Sturmian bounds for He₂H₂⁵⁺ as a trapezoid

Nuclei 1,2 (charge 1) are at height z = 0, 1 from the z axis, at azimuths 0° and 180°; nuclei 3,4 (charge 2) are at height z = 1.6, 2 from the z axis, at azimuths 0° and 180°. They are held fixed. An electron in ℝ³, at distances r₁, …, r₄ from them, has H = −½Δ − 1/r₁ − 1/r₂ − 2/r₃ − 2/r₄ in atomic units. We enclose its ground energy E.

Bounds are rounded outwards (lower ones down, upper ones up), and the ratios Mv/v up for E's lower bound and down for its upper one. Gaps and percentages of −E come from the printed bounds.

The point group C₂v makes the sites within {1,2} and {3,4} equivalent. The table gives the distances Rᵢⱼ, the potential of the other charges Zⱼ, and ⟨H⟩ (rounded up) in each nucleus's own 1s orbital. Distances, overlaps and matrices are shown rounded, but used unrounded.
site | to 1 | to 2 | to 3 | to 4 | Σ Zⱼ/Rᵢⱼ | 1s energy
1 | 0 | 2 | 1.89 | 3.4 | 2.15 | −2.54
3 | 1.89 | 3.4 | 0 | 4 | 1.32 | −3.32
Site 3 gives E ≤ −3.32, and merging all 6 units of charge gives E ≥ −18.

In the inner product of −½Δ + k²/2, k/rᵢ = Σₙ Pᵢₙ/n, where Pᵢₙ projects on the n² Sturmians of shell n about site i (hydrogen orbitals, all with exponent k). So H ≥ −k²/2 exactly when K = Σ ZᵢPᵢₙ/n is at most k (Birman–Schwinger). Past shell N, replacing 1/n by 1/(N+1) raises K and gives a lower bound on E, while replacing it by 0 gives an upper bound. As Σₙ Pᵢₙ = 1, either leaves a finite matrix.

For N = 1, K ≤ 3 + ½Σ ZᵢPᵢ₁, and that sum's nonzero eigenvalues are those of Mᵢⱼ = S(Rᵢⱼ)Zⱼ, with the overlap S(R) = (1+kR)e^(−kR). For a positive v, the top one lies between the least and greatest (Mv)ᵢ/vᵢ (Collatz–Wielandt). At k = 4.1, S(1.89) = 0.0038, S(2) = 0.0025 and the rest are under 0.0005. With v = 1 the greatest ratio is 2.004. So K ≤ 3 + 2.004/2 ≤ 4.1, and E ≥ −8.405.
For the upper bound, K ≥ Σ ZᵢPᵢ₁. At k = 2, S(1.89) = 0.110, S(2) = 0.092, S(3.4) = 0.0087 and S(4) = 0.0030. With v = 1 on {3,4} alone the least ratio is 2.006. So K reaches 2.006 ≥ 2, and E ≤ −2.

More shells, with k tuned, give these bounds in interval arithmetic. Only functions invariant under C₂v are needed, as the ground state is positive.
N | functions | tail 6/(N+1) | lower | upper | gap/(−E) | time
1 | 2 | 3 | −8.01 | −2.06 | 177% | 20 ms
2 | 8 | 2 | −5.57 | −2.25 | 99% | 20 ms
3 | 20 | 3/2 | −4.54 | −2.54 | 60% | 20 ms
4 | 40 | 6/5 | −4.04 | −2.79 | 37% | 30 ms
6 | 112 | 6/7 | −3.61 | −3.10 | 15% | 50 ms
8 | 240 | 2/3 | −3.49 | −3.24 | 7.4% | 0.1 s
12 | 728 | 6/13 | −3.417 | −3.331 | 2.6% | 0.7 s
16 | 1632 | 6/17 | −3.399 | −3.357 | 1.2% | 2.8 s
17 | 1938 | 1/3 | −3.396 | −3.361 | 1.0% | 4.4 s
From N = 8 to 17 the gap falls like N^−2.6. The upper bound passes site 3's −3.32 by N = 12. An uncertified Ritz calculation in 226 Gaussians gives −3.382.

A cut only misprices the weight beyond it. Here, uncertified, are the N = 17 trial state's weights ⟨Pᵢₙ⟩ in percent, the Gaussians' ⟨1/rᵢ⟩ = −∂E/∂Zᵢ, and the same derivative of the N = 2 lower bound.
site | n=1 | 2 | 3 | 4 | 5 | 6 | n>6 | ⟨1/rᵢ⟩ | at N=2
1 | 2.9 | 8.1 | 15.8 | 16.7 | 14.8 | 12.6 | 29.1 | 0.471 | 1.11
3 | 42.9 | 5.5 | 2.0 | 2.5 | 5.2 | 9.3 | 32.6 | 1.05 | 2.21
So ⟨−½Δ⟩ ≈ −3.382 + 2×0.471 + 4×1.05 ≈ 1.8. Cutting only some sites from 12 shells to 2 drops the lower bound from −3.417 to −4.438 for {3,4} (30% of −E) and −4.144 for {1,2} (22%).

Changing the charge of {1,2}, at N = 12:
charge | E
0.25 | [−2.753, −2.674]
0.5 | [−2.968, −2.885]
0.75 | [−3.188, −3.103]
1 | [−3.417, −3.331]
1.25 | [−3.662, −3.583]
1.5 | [−3.952, −3.890]
E is concave in it, with slope −2⟨1/r₁⟩. So the chords from 1 to 0.25 and 1.5 prove 0.38 ≤ ⟨1/r₁⟩ ≤ 0.621.